Carrying a lower bound's operators from one molecule to another: 4 electrons in 4 orbitals of ethynol with its C1–C2–O angle at 80°

Ethynol (C₂H₂O, SMILES C#CO, with its heavy atoms numbered from the left), with its C1–C2–O angle set to 80°. It lies in the xy plane. Bond lengths in Å: C1–C2 1.20. We keep 4 electrons in 4 localized RHF/def2-SVP orbitals, and freeze the other 18. Filled in the mean field: 1 = sp(C2), 2 = πz(C1–C2). Empty: 3 = p(C1), 4 = πz*(C1–C2).

Let a_p and b_p remove an up and a down electron from orbital p, and E_pq = a_p†a_q + b_p†b_q. Then H = Σ h_pq E_pq + ½ Σ (pq|rs) (E_pq E_rs − δ_qr E_ps) is defined by these rounded integrals, with h_pq = h_qp and (pq|rs) = (qp|rs) = (rs|pq). Any others are set to zero. That can drop small repulsion integrals, apart from their mean field, which we add to h. With that and the rounding, this H is only a model of the active space. Energies are in millihartree.
h11 = −1749, h22 = −1658, h33 = −1305, h44 = −1421, h13 = 1, h24 = 137
(11|11) = 610, (11|22) = 365, (11|33) = 326, (11|44) = 493, (22|22) = 511, (22|33) = 487, (22|44) = 462, (33|33) = 610, (33|44) = 419, (44|44) = 537
(12|12) = 15, (13|13) = 24, (14|14) = 59, (23|23) = 22, (24|24) = 111, (34|34) = 12
(11|13) = −51, (11|24) = −104, (22|13) = 27, (22|24) = 46, (33|13) = 54, (33|24) = 86, (44|13) = −10, (44|24) = −57
(12|14) = −25, (12|23) = 4, (12|34) = 6, (13|24) = 33, (14|23) = 7, (14|34) = −5, (23|34) = 13

E₀ is the lowest energy of this finite-basis H for 4 electrons with total spin 0. ⟨H⟩ is linear in the moments γ_pq = ⟨E_pq⟩ and Γ(pq|rs) = ⟨E_pq E_rs⟩ − δ_qr γ_ps, the spin-free one- and two-electron reduced density matrices (RDMs). As H is real, we can take the state to be real, with γ_pq = γ_qp and Γ(pq|rs) = Γ(rs|pq) = Γ(qp|sr). Minimizing ⟨H⟩ over all values of the moments that meet a chosen set of necessary conditions is a semidefinite program, and gives a lower bound (the variational 2-RDM method, or bootstrap).

Our operators are the excitations E_pq, the triplet excitations M_pq = √6 b_p†a_q, the singlet pairs S_pq = b_q a_p + b_p a_q, the triplet pairs T_pq = √6 a_q a_p, the hole pairs S† and T†, and c_p = √2 a_p and c†. The square roots only clear fractions. Averaging a state over all directions of its spin leaves γ and Γ unchanged, so we always do so, for trial states too. Then γ and Γ determine the averages of our operators' products. Normal ordering gives
⟨M_pq†M_rs⟩ = 3δ_pr γ_qs − Γ(qp|rs) − 2Γ(qs|rp)
⟨T_pq†T_rs⟩ = Γ(pr|qs) − Γ(ps|qr)
For holes, add 2δ_pq w_rs + 2δ_rs w_pq − δ_ps w_rq − δ_rq w_ps to each Γ(pq|rs), where w = δ − γ.

The N-representability conditions that we impose are:
- Sum rules, two for the number of electrons and one for the total spin: Σ γ_pp = 4, Σ_r Γ(pq|rr) = 3γ_pq and Σ_r Γ(pr|rq) = 0.
- Box bounds: 0 ≤ γ_pp ≤ 2, 0 ≤ Γ(pp|qq) ≤ 4, and any other γ is within ±1 and Γ within ±2.
- ⟨A†A⟩ ≥ 0 for each single operator A above.
- The square O†O has ⟨O†O⟩ ≥ 0 for every real combination O of the operators in a chosen basis, so that their moment matrix ⟨A†B⟩ is positive semidefinite. It has a block for each type of operator, and the constant 1 counts as type E. Complete blocks give the P (S, T), Q (S†, T†) and G (E, M) conditions.

This H is small enough to diagonalize, so we do that first. To make a trial state, we take the main kets of the exact lowest state, and optimize and round their amplitudes. This trial state, which we don't normalize, gives an upper bound. In its kets, pq creates the singlet pair a_p†b_q† + a_q†b_p†, and pp creates a_p†b_p†.
ψ = 100|11 22⟩ − 12|11 44⟩ − 7|22 44⟩ − 5|13 24⟩ + 4|13 22⟩ − 3|11 24⟩ − 3|11 33⟩ − 2|14 23⟩ − 2|22 33⟩
Its energy is U ≈ −4286.873, and its correlation energy, counted from its first ket, is 24. The orbitals hold 1.98, 1.96, 0.01 and 0.05 electrons. By the gap we mean U minus the lower bound, and by a gain or loss a rise or fall of the lower bound. We also solve with complete blocks beforehand, and use that bound and E₀ to judge our progress and decide when to stop.

We start with the operators that act only within orbitals {1, 3} or {2, 4}:
Complete blocks: c, c†
Block E: 1, E11, E13, E22, E24, E31, E33, E42, E44
Block M: M11, M13, M22, M24, M31, M33, M42, M44
Block S: all but S12, S14, S23 and S34
Block S†: all but S12†, S14†, S23† and S34†
Block T: T13, T24
Block T†: T13†, T24†
The bound is then −4298.35.

At each step we look for single operators or small groups that would rule out the current minimizer, and shortlist them, mainly by cheap estimates that use ψ. We try each candidate by solving again, and keep the one that raises the bound most per operator. Those that we show or work through are picked afterwards: the winner, and a sample that favours large gains and violations. Choices are made before rounding, and ties or very near ties are broken arbitrarily. Gains, losses and computed bounds follow from the rounded gaps, so a very small gain or loss shows as zero. Moments, matrix entries, weights and other diagnostics are each rounded from unrounded values, so they can disagree in the last digits, or show as zero when small. Numbers are computed in floating point unless they are called proved. Proved bounds are rounded outwards, and the windows between them come from the printed numbers, as do percentages. By the minimizer we mean the optimal moments, taken near their analytic centre if they aren't unique.

In tables, O combines the new operators, and perhaps some already in the basis, so that its square has a negative average at the minimizer.

Steps 1 to 4, showing only what we keep:
step | gap | add | O | ⟨O†O⟩ | in ψ | gain
1 | 11.48 | S12†, S14† | S14† − 0.6 S12† | −0.033 | 0.0010 | 3.39
2 | 8.09 | S34† | S12† + 0.2 S34† | −0.045 | 0.033 | 1.26
3 | 6.83 | M12, M21, M32 | M12 + 0.6 M21 + 0.1 M32 | −0.094 | 0.030 | 2.31
4 | 4.52 | S23† | S12† + 0.6 S23† + 0.1 S34† | −0.021 | 0.014 | 0.81

With 7 operators added, the gap is 3.71. We stop here, and accept this gap against the 1.998 that complete blocks would leave. We try removing each operator in turn, and drop 12 that add little. We keep these, with a gap of 3.71:
Complete blocks: S†
Block E: 1, E11, E13, E22, E24, E31, E42, E44
Block M: all but M14, M22, M23, M34, M41 and M43
Block S: all but S12, S14, S23 and S34
Block T†: T13†, T24†

The dual solution is a certificate: it writes ⟨H⟩ as the bound plus nonnegative terms, such as weighted squares. A term's slack is its value in ψ, so the slacks add up to the gap and show where the bound, or ψ, falls short. In a tight certificate, an operator's square can therefore have a large weight only if the operator nearly annihilates ψ. A certificate's split into squares isn't unique, so squares that we quote in different places can come from different splits.

The sum-of-squares certificate for the conditions that we chose, rounded to rational numbers and verified in exact arithmetic, proves E₀ ≥ −4290.59. These are some of its main squares:
weight | operator | slack
211 | E24 − 0.62 E44 − 0.59 E11 + 1.84 + … | 1.63
85 | S11† + 0.57 S22† + 0.15 S44† − 0.15 S24† + … | 0.23
57 | M12 + 0.52 M21 + 0.06 M32 | 0.55
27 | S44 + 0.12 S22 − 0.1 S24 − 0.1 S13 + … | 0.05
Since E24 puts an electron into the nearly full πz(C1–C2), it nearly annihilates ψ, and its square averages to only 0.044 there.
To see why S11† and S44† go together, note that S11†|22 44⟩ = S44†|11 22⟩. These kets have amplitudes −7 and 100 in ψ, so they cancel in S11† + 0.07 S44†. Its square averages to 0.0016 in ψ, against 0.021 for S11† alone.
Since M12 puts an electron into the nearly full sp(C2), it nearly annihilates ψ, and its square averages to only 0.045 there.

With the trial state, we have proved −4290.59 ≤ E₀ ≤ −4286.87, a window of 3.72, or 16% of ψ's correlation energy. Our earlier diagonalization gave E₀ ≈ −4287.23, so the lower bound is off by 3.36 and the upper by 0.36.

The next molecule: Formaldehyde beside borane, stacked in parallel 1.90 Å apart (atoms 1 to 4 are the first one's). Bond lengths in Å: C–O 1.19. We keep 4 electrons in 4 localized RHF/cc-pVDZ orbitals, and freeze the other 20. Filled in the mean field: 1 = sp(O), 2 = π(C–O). Empty: 3 = p(B), 4 = π*(C–O). We choose molecules whose active orbitals, when localized, have the same pattern of σ and π bonds, if any. We number each one's orbitals to match the last as well as we can, by their integrals and mean-field density, and carry each operator over by those numbers. H now has these integrals:
h11 = −2860, h22 = −2255, h33 = −946, h44 = −1579, h12 = −14, h13 = −67, h14 = −20, h23 = −255, h24 = 418, h34 = 217
(11|11) = 890, (11|22) = 574, (11|33) = 295, (11|44) = 475, (22|22) = 574, (22|33) = 333, (22|44) = 513, (33|33) = 490, (33|44) = 304, (44|44) = 557
(12|12) = 60, (13|13) = 11, (14|14) = 48, (23|23) = 48, (24|24) = 141, (34|34) = 20
(11|12) = 8, (11|13) = 34, (11|14) = 11, (11|23) = 102, (11|24) = −192, (11|34) = −74, (22|12) = 3, (22|13) = 15, (22|14) = 2, (22|23) = 73, (22|24) = −85, (22|34) = −35, (33|12) = 19, (33|13) = 8, (33|14) = −21, (33|23) = −53, (33|24) = −15, (44|12) = −3, (44|13) = 8, (44|14) = 5, (44|23) = 66, (44|24) = 13, (44|34) = −2
(12|13) = 22, (12|14) = −50, (12|23) = −4, (12|24) = −4, (12|34) = −3, (13|14) = −18, (13|23) = 4, (13|24) = −11, (13|34) = −6, (14|23) = 8, (14|24) = −4, (23|24) = −31, (23|34) = −15, (24|34) = 49

As before, we first diagonalize H, solve with complete blocks, and make a trial state:
ψ = 500|11 22⟩ − 76|11 44⟩ + 21|11 34⟩ − 17|11 33⟩ + 13|11 24⟩ − 12|22 44⟩ + 5|22 34⟩ + 4|13 24⟩ − 2|12 44⟩ − 2|13 44⟩ − 2|14 23⟩ − 2|22 33⟩ + |12 33⟩
Its energy is U ≈ −6618.005, and its correlation energy, counted from its first ket, is 28. The orbitals hold 2.00, 1.94, 0.01 and 0.05 electrons.

With the same 36 operators, the bound is −6950 and the gap is 332. This is what removing some of them would lose, for the last H and for this one:
operator | loss before | loss now
E42 | 15.88 | 6
S22 | 1.05 | 9
S12† | 4.86 | 55
S13† | 1.24 | 453
S24† | 8.03 | 311
S34† | 2.25 | 173
S44† | 7.26 | 203
T13† | 3.99 | 44

Step 1. The gap is 332. We try 26 candidates, and show 9.
Slack in each block or other part of the certificate, leaving out any that rounds to zero: box bounds 237, single operators 1, E 16, M 20, S 1, S† 57.
Terms with most slack, taking at most one from each block: 101(2 + Γ(22|34)) has 202.
add | O | ⟨O†O⟩ | in ψ | gain
E33, E34 | E33 + E34 | −2.9 | 0.03 | 297
E34 | E34 + 0.5 E22 | −1.0 | 1.0 | 297
E43 | E43 + 0.6 E44 + 0.4 E22 | −2.1 | 0.63 | 275
M43 | M43 + M44 | −5.5 | 0.01 | 202
S14 | S13 + 0.9 S14 | −1.6 | 0.02 | 46
S23 | S23 + 0.9 S24 | −1.3 | <0.01 | 113
T13, T34 | T34 + 0.9 T13 | −0.54 | 0.013 | 4
T23, T24 | T23 + T24 | −6.3 | <0.01 | 160
T14† | T13† − T14† | −6.3 | <0.01 | 160
We keep E34, which moves an electron from π*(C–O) to p(B).

Step 2. The gap is 34.5. We try 26 candidates.
Slack by part: single operators 0.3, E 9.4, M 6.4, S 0.6, S† 17.7, T† 0.1.
Terms with most slack: the square of S24† − 0.33 S12† + 0.26 S34† − 0.23 S11† + … with weight 79 has 9; the square of E24 + 0.96 E34 − 0.88 E11 + 2.15 + … with weight 107 has 8; the square of M33 + 0.51 M24 + 0.43 M12 + 0.34 M11 + … with weight 73 has 5.
As a check, we then solve for each operator not yet in block E, with these gains: E12 → 11.1; E14 → 11.7; E21 → 10.2; E23 → 14.7; E32 → 6.1; E33 → 0.0; E41 → 4.3; E43 → 8.3.
And for each not yet in block M: M14 → 10.4; M22 → 0.0; M23 → 18.1; M34 → 9.3; M41 → 1.0; M43 → 13.0.
And for each not yet in block S: S12 → 0.4; S14 → 3.4; S23 → 23.0; S34 → 17.7.
And for each not yet in block T†: T12† → 11.1; T14† → 0.6; T23† → 1.5; T34† → 0.7.
The best of these is also the best of our candidates. We keep S23, which takes a singlet pair from π(C–O) and p(B).

If a square averages to −v at the minimizer, forcing it up to zero should raise the bound by about kv²/2, where k is its stiffness. A new operator often gains more than that, since it allows other squares too. One extra solve gives the stiffness of every square: 1/k = gᵀ(∇²Φ)⁻¹g, where g is the gradient of that average with respect to the independent moments, and Φ = −μ Σ log det is the interior-point solver's barrier, summed over the blocks and scalar inequalities, at the central path's point with μ = gap/200. These estimates can be a poor guide, so we leave them out at steps where box bounds account for much of the gap.

Step 3. The gap is 11.49. We try 25 candidates, and show 8.
Terms with most slack: the square of E11 − 0.8 E24 − 0.53 E34 − 2.25 + … with weight 120 has 2.8; the square of S11† + 0.58 S22† + 0.47 S13† + 0.47 S14† + … with weight 69 has 2.3.
(a) The minimizer has Γ(14|44) = −0.064 (0.00 in ψ; coefficient 10 in ⟨H⟩, counting every term with this moment), Γ(11|44) = 0.17 (0.10 in ψ), γ44 = 0.086, Γ(14|41) = −0.09 and Γ(44|44) = 0.08. For O = M14 − M44,
⟨O†O⟩ = [3γ44 − 2Γ(11|44) − Γ(14|41)] + [3γ44 − 3Γ(44|44)] + 6Γ(14|44) = 0.01 + 0.02 − 0.38 = −0.35, against 0.024 in ψ.
Adding M14 would give the enlarged matrix the lowest eigenvalue −0.20, whose eigenvector's square has stiffness 130, which suggests a gain of 2.6. It gains 7.63.
(b) The minimizer has Γ(14|33) = 0.17 (0.00 in ψ; coefficient −42 in ⟨H⟩), γ33 = 0.012, Γ(11|33) = 0.00, Γ(13|31) = 0.00, Γ(13|34) = −0.05, Γ(33|44) = 0.00 and Γ(34|43) = 0.00. For O = M13 + M43,
⟨O†O⟩ = [3γ33 − 2Γ(11|33) − Γ(13|31)] + [3γ33 − 2Γ(33|44) − Γ(34|43)] − 2[Γ(13|34) + 2Γ(14|33)] = 0.04 + 0.04 − 0.58 = −0.50, against 0.009 in ψ.
Adding M43 would give eigenvalue −0.28 and stiffness 93, so we expect 3.6. It gains 5.87.
Gains from other candidates: E14 → 6.59; E23 → 1.76; S34 → 4.02; T24 and T34 → 0.66; T12† → 4.55; T14† → 0.42.
We keep M14, which moves an electron from π*(C–O) to sp(O) and flips its spin.

Step 4. The gap is 3.86. We try 23 candidates, and show 11.
Terms with most slack: the square of E24 − 0.93 E11 + 0.48 E34 + 2.19 + … with weight 53 has 1.1; the square of S24† − 0.61 S23† + 0.61 S22† − 0.58 S14† + … with weight 88 has 0.5.
(a) The minimizer has Γ(24|43) = −0.013 (0.002 in ψ; coefficient 98 in ⟨H⟩) and γ34 = −0.030 (−0.016 in ψ; coefficient 434 in ⟨H⟩). For A = M23, B = M44 and C = M24,
⟨A†A⟩ = 3γ33 − 2Γ(22|33) − Γ(23|32) = 0.009
⟨A†B⟩ = −Γ(23|44) − 2Γ(24|43) = 0.018, ⟨B†B⟩ = 3γ44 − 3Γ(44|44) = 0.03
⟨A†C⟩ = 3γ34 − 2Γ(22|34) − Γ(23|42) = −0.070, ⟨B†C⟩ = −3Γ(24|44) = 0.03, ⟨C†C⟩ = 3γ44 − 2Γ(22|44) − Γ(24|42) = 0.17
So O = A − 0.6B + 0.4C has ⟨O†O⟩ = −0.045, against 0.0067 in ψ.
Adding M23 would give eigenvalue −0.039 and stiffness 750, so we expect 0.57. It gains 1.59.
(b) The minimizer has γ34 = −0.030 (−0.016 in ψ; coefficient 434 in ⟨H⟩) and Γ(11|23) = −0.026 (0.004 in ψ; coefficient 204 in ⟨H⟩). For A = T12†, B = T13† and C = T14†,
⟨A†A⟩ = 6 − 3γ11 − 3γ22 + Γ(11|22) − Γ(12|21) = 0
⟨A†B⟩ = −3γ23 + Γ(11|23) − Γ(12|31) = −0.021, ⟨B†B⟩ = 6 − 3γ11 − 3γ33 + Γ(11|33) − Γ(13|31) = 0.01
⟨A†C⟩ = −3γ24 + Γ(11|24) − Γ(12|41) = 0.016, ⟨B†C⟩ = −3γ34 + Γ(11|34) − Γ(13|41) = 0.029, ⟨C†C⟩ = 6 − 3γ11 − 3γ44 + Γ(11|44) − Γ(14|41) = 0.02
So O = A + B − 0.8C has ⟨O†O⟩ = −0.091, against 0.0030 in ψ.
Adding T12† and T14† would give eigenvalue −0.040 and stiffness 1100, so we expect 0.88. They gain 1.38, and separately they gain 0.55 and 0.37.
Gains from other candidates: E14 → 0.78; E23 → 0.47; E32 → 0.46; E43 → 1.08; M34 → 0.67; S14 → 0.55; S34 → 0.85; T23, T24 and T34 → 1.33; T12† → 0.55.
We keep M23, which moves an electron from p(B) to π(C–O) and flips its spin. Note that M23|11 34⟩ = −M42|11 22⟩. These kets have amplitudes 21 and 500 in ψ, so they cancel in M23 + 0.042 M42. Its square averages to 0.0072 in ψ, against 0.017 for M23 alone. The new certificate has M23 in the square of M23 + 0.24 M11 + 0.21 M13 − 0.04 M32 + …, with weight 115, and its cross terms with M23 supply 25 of the coefficient 48 of Γ(23|23) in ⟨H⟩.

Step 5. The gap is 2.265. We try 22 candidates, and show 8.
Slack by part: E 0.75, M 0.61, S 0.12, S† 0.57, T† 0.22.
Terms with most slack: the square of E24 − 0.63 E11 − 0.58 E13 + 1.43 + … with weight 77 has 0.6; the square of M12 + 0.91 M14 − 0.75 M23 − 0.37 M44 + … with weight 68 has 0.43; the square of S24† − 0.8 S14† − 0.54 S23† + 0.44 S12† + … with weight 110 has 0.27.
add | lowest eigenvector of the enlarged matrix | eigenvalue −v | eigenvector's square in ψ | k | kv²/2 | gain
E14 | 0.7 E13 + 0.6 E14 + 0.2 E24 + 0.06 E22 + … | −0.013 | 0.0022 | 7200 | 0.61 | 0.636
M34 | 0.6 M34 + 0.6 M33 − 0.5 M44 − 0.07 M12 + … | −0.12 | 0.013 | 44 | 0.32 | 0.436
M34, M43 | 0.5 M33 + 0.5 M43 + 0.5 M34 − 0.5 M44 + … | −0.18 | 0.003 | 21 | 0.34 | 1.182
M41 | 0.7 M23 − 0.6 M14 + 0.3 M24 + 0.04 M41 + … | −0.0071 | 0.0033 | 15000 | 0.38 | 0.609
M43 | 0.7 M43 + 0.5 M33 − 0.4 M44 − 0.1 M11 + … | −0.10 | 0.026 | 47 | 0.24 | 0.623
S34 | 0.7 S34 + 0.5 S44 − 0.5 S33 + 0.03 S22 + … | −0.086 | 0.0002 | 92 | 0.34 | 0.275
T23, T24, T34 | 0.7 T23 + 0.6 T24 − 0.4 T34 | −0.021 | 0.0009 | 1900 | 0.42 | 0.820
T23† | 0.8 T24† − 0.6 T13† − 0.2 T23† | −0.0071 | 0.0043 | 8300 | 0.21 | 0.161
We keep E14, which moves an electron from π*(C–O) to sp(O).

Steps 6 to 8, showing only what we keep:
step | gap | add | O | ⟨O†O⟩ | in ψ | gain
6 | 1.629 | E32 | E13 + E14 − 0.6 E24 − 0.15 E42 + 0.1 E32 + 0.03 E22 | −0.0048 | 0.010 | 0.521
7 | 1.108 | E23 | E23 + 0.7 E14 + 0.06 E32 − 0.05 E42 | −0.0062 | 0.0027 | 0.406
8 | 0.702 | M34, M43 | M33 + 0.8 M43 + 0.5 M34 | −0.13 | 0.004 | 0.442

With 9 operators added, the gap is 0.260. We stop here, and accept this gap against the 0.113 that complete blocks would leave. We try removing each operator in turn, and drop T13† and T24†, which add little. The gap is then 0.260.

The sum-of-squares certificate for the conditions that we chose, rounded to rational numbers and verified in exact arithmetic, proves E₀ ≥ −6618.265. These are some of its main squares:
weight | operator | slack
215 | E24 − 0.33 E11 − 0.32 E13 + 1 + … | 0.051
151 | S11† + 0.29 S22† − 0.14 S24† + 0.07 S44† + … | 0.021
56 | S33 + 0.48 S44 − 0.3 S23 + 0.15 S24 + … | 0.018
39 | M24 + 0.53 M13 − 0.29 M44 + 0.21 M14 + … | 0.011
The operator M13 + 0.3 M14 takes an electron from the combination of orbitals φ3 + 0.3φ4 (where φ_p is orbital p), which holds only 0.001 electrons. So its square averages to only 0.00011 in ψ, against 0.00079 for M13 alone.

With the trial state, we have proved −6618.265 ≤ E₀ ≤ −6618.004, a window of 0.261, or 0.93% of ψ's correlation energy. Our earlier diagonalization gave E₀ ≈ −6618.064, so the lower bound is off by 0.201 and the upper by 0.060.

Here is a summary, with the gap that each H has if we give it the final basis, or complete blocks:
molecule | gap at first | added | dropped | kept | gap then | with the final basis | with complete blocks
1 | 11.48 | 7 | 12 | 36 | 3.71 | 2.671 | 1.998
2 | 332 | 9 | 2 | 43 | 0.260 | 0.260 | 0.113